Anharmonic zero-point energy of formyl bromide

In dimensionless normal coordinates q ∈ ℝ⁶, without rotational and Coriolis terms, model formyl bromide (SMILES O=CBr) by H = Σωᵢ(pᵢ² + qᵢ²)/2 + V₃ + V₄ + 4Σqᵢ⁶, with pᵢ = −i∂ᵢ. In cm⁻¹, ω₁ = 3038 (C–H stretch), ω₂ = 1858 (C–O stretch), ω₃ = 1294 (bend), ω₄ = 911 (bend), ω₅ = 638 (mixed) and ω₆ = 356 (mixed), and

V₃ = −322q₁³ + 46q₁q₂² − 101q₁q₂q₃ + 207q₁q₃² − 86q₁q₃q₅ + 102q₁q₃q₆ + 326q₁q₄² − 110q₂³ + 78q₂q₅² − 58q₂q₅q₆ − 53q₃²q₅ − 19q₅³ − 28q₅²q₆ − 11q₆³,
V₄ = 43(q₁⁴ + q₁²q₃q₅) − 3.9q₁²q₂² − 121q₁²q₃² − 43q₁²q₃q₆ − 159q₁²q₄² − 2.1q₁²q₅² − 2.7q₁²q₆² + 8.2q₂⁴ − 3.8(q₂²q₄² + q₂²q₆²) − 17q₂²q₅² + 8.6q₃⁴ + 30q₃²q₄² + 4q₃²q₅² + 0.93q₃²q₆² + 22q₄⁴ + 1.8q₅⁴ + 5.6q₅²q₆² + 0.56q₆⁴.

These are the leading terms, rounded, of a fit to B3LYP/def2-TZVPP gradients, and the sextic wall is added by hand. Bound the lowest eigenvalue E. All claims are about this model, not about experiment.

Bounds, including any figure marked "at least", are rounded outwards (lower ones down, upper ones up), and the threshold for t is rounded up. Widths and percentages come from the printed numbers.

The wall is needed. Without it, the potential along q = t(1, 0, 1, 0, 0, 0) is 2166t² − 115t³ − 69.4t⁴, negative beyond t = 4.82, so a wave packet moved out there has arbitrarily low energy.

The harmonic ground state has energy 4047.5, plus ¾(43 + 8.2 + 8.6 + 22 + 1.8 + 0.56) + ¼(−3.9 − 121 − 159 − 2.1 − 2.7 − 7.6 − 17 + 30 + 4 + 0.93 + 5.6) = −5.0725 from V₄ and 45 from the wall. So E ≤ 4087.4275. At second order, V₃'s mean slopes lower this by 193.5²/6076 + 126²/3716 + 55²/1276 + 30.5²/712 = 14.11, and its three-quantum states by 19.48 (8.53 from q₁³). The result, 4053.84, is no bound.

For polynomials Wᵢ(q), ‖(∂ᵢ + Wᵢ)ψ‖² ≥ 0 says that pᵢ² ≥ ∂ᵢWᵢ − Wᵢ². So E ≥ L if the potential plus Σωᵢ(∂ᵢWᵢ − Wᵢ²)/2 − L is a sum of squares. A semidefinite program finds W and Gram matrices of sizes 62 and 22, which are then made exact and checked. The slack is the distance from L to the best upper bound, 4051.87, relative to the 35.6 by which the harmonic state lies above that.

terms in Wᵢ | coefficients | L | slack | time
linear | 31 | 2668.6 | 3890% | 1.5 s
linear, and qᵢ², qᵢ³ | 42 | 3410.2 | 1800% | 1.3 s
any quadratic (without qᵢ³) | 116 | 3433.9 | 1740% | 1.7 s
cubic in qᵢ and one other mode | 162 | 3962.1 | 252% | 1.8 s
any cubic | 332 | 4032.1 | 56% | 5.3 s

Ritz's method gives E ≤ 4071.10 with up to 2 quanta (28 states), 4052.40 with up to 4 quanta (210 states), 4052.01 with up to 6 quanta (924 states) and 4051.87 with up to 10 quanta (8008 states).

The last certificate's largest terms are

W₁ ≈ 0.988q₁ − 0.104q₁² − 0.057 + 0.055q₄²
W₂ ≈ 1.006q₂ − 0.057q₂² − 0.05 + 0.025q₅²
W₃ ≈ 1.002q₃ + 0.088q₁q₃ − 0.047q₁²q₃ + 0.031q₁q₆
W₄ ≈ 0.992q₄ + 0.171q₁q₄ − 0.07q₁²q₄ + 0.03q₄³
W₅ ≈ 1.014q₅ − 0.06 + 0.045q₂q₅ − 0.032q₅q₆
W₆ ≈ 1.022q₆ + 0.06q₃ − 0.052 − 0.041q₃³

To first order, −322q₁³ calls for 3·(−322)/9114 = −0.11 as the coefficient of q₁² in W₁; the optimum has −0.10. The dual program is a relaxation: it minimizes the energy over moments of q that obey just these inequalities. The next table gives the fall in L when one Wᵢ alone is kept linear, and uncertified moments for linear W / cubic W / the best Ritz state.

mode | loss | ⟨q⟩ | ⟨q²⟩ | ⟨q⁴⟩
1 (3038) | 400 | −0.205 / 0.065 / 0.061 | 0.960 / 0.531 / 0.521 | 10.45 / 0.83 / 0.82
2 (1858) | 62 | −0.002 / 0.066 / 0.063 | 0.586 / 0.504 / 0.498 | 2.16 / 0.76 / 0.74
3 (1294) | 9.3 | −0.021 / −0.0005 / −0.001 | 1.109 / 0.502 / 0.494 | 10.86 / 0.77 / 0.72
4 (911) | 11 | 0 | 1.014 / 0.494 / 0.487 | 11.87 / 0.75 / 0.69
5 (638) | 8.0 | 0.054 / 0.079 / 0.074 | 0.853 / 0.492 / 0.482 | 2.73 / 0.73 / 0.68
6 (356) | 5.4 | 0.027 / 0.072 / 0.066 | 1.011 / 0.479 / 0.465 | 3.06 / 0.69 / 0.62

Of the first row's slack, the second row (one-mode terms) removes 54%, and the fourth (those and pairs of modes) 94%. For this model of formyl bromide, 4032.1 ≤ E ≤ 4051.87, a width of 0.49% of E. The harmonic value 4047.5 is not excluded, and the second-order one is too high by at least 1.9. With the wall raised from 4, the same methods give [4083, 4125] (width 42) at 12 and [4223, 4308] (width 85) at 40.

Gaps and ratios use the printed bounds unless stated. Intermediate decimals and uncertified values are each rounded from full precision. The final lower bound is the row 'any cubic', and needs its whole certificate, not just the terms printed.